Bazley's bounds for two fermions on a ring, with van der Waals repulsion

Two spin-polarized fermions on a ring have H = ½(p₁² + p₂²) + V, with V = 20/r⁶ along the chord r, for unit radius. E is the lowest level with total angular momentum 1.

Bounds are rounded outwards (lower ones down, upper ones up). Gaps come from the printed numbers.

Write the state as f(r) times the free state with momenta 0 and 1. On f, H = 1/2 + K + V, and means ⟨…⟩ have the weight r²/(4 − r²)^(1/2) on [0, 2]. Here Krᵏ = ¼k(k + 2) rᵏ − k(k + 1) rᵏ⁻², so Kr² = −6 + 2r². ⟨Krᵏ⟩ = 0 gives ⟨r²⟩ = 3, ⟨r⁴⟩ = 10, ⟨r⁶⟩ = 35, ⟨r⁸⟩ = 126 and ⟨r¹⁰⟩ = 462.

K has eigenfunctions f₀ = 1 and f₁ = 1 − (1/3)r², at 0 and 2, and ⟨f₁²⟩ = ⟨1 − (2/3)r² + (1/9)r⁴⟩ = 1 − 2 + 10/9 = 1/9. If P projects on the first n, Schwarz's inequality gives Bazley's V ≥ P(PV⁻¹P)⁻¹P. K plus this smaller operator is an n × n matrix with all other levels untouched, so its levels are lower bounds. V⁻¹ = r⁶/20 needs
⟨f₀|r⁶|f₀⟩ = ⟨r⁶⟩ = 35
⟨f₀|r⁶|f₁⟩ = ⟨r⁶ − (1/3)r⁸⟩ = 35 − 42 = −7
⟨f₁|r⁶|f₁⟩ = ⟨r⁶ − (2/3)r⁸ + (1/9)r¹⁰⟩ = 35 − 84 + 154/3 = 7/3.
Normalized, V⁻¹ ≈ [[1.750, −1.050], [−1.050, 1.050]], which is inverted before rounding.
n = 1 gives the level 20/35 ≈ 0.571 < 2, so E − 1/2 ≥ 0.571.
For n = 2, inverting and adding K gives [[1.429, 1.429], [1.429, 4.381]], with lowest eigenvalue 2.905 − √(1.476² + 1.429²) ≈ 0.851 < 6, so E − 1/2 ≥ 0.850.

Against the weight's r², ⟨r⁻⁶⟩ diverges, so first-order theory gives no upper bound. Here are the bounds on E − 1/2, with gaps relative to V's shift of this level, about 0.864.
n | lower | below the final upper bound
1 | 0.571 | 34%
2 | 0.850 | 1.6%
4 | 0.8583 | 0.65%
8 | 0.86378 | 0.014%
16 | 0.863900438 | 1.1×10⁻⁵%
32 | 0.86390053304 | 3.9×10⁻⁸%
Inner projections and Rayleigh–Ritz on 24 powers of r, odd ones included and the trial ones starting at r² (0.29 s), give 0.86390053276 ≤ E − 1/2 ≤ 0.86390053338. Altogether 1.36390053304 ≤ E ≤ 1.36390053338.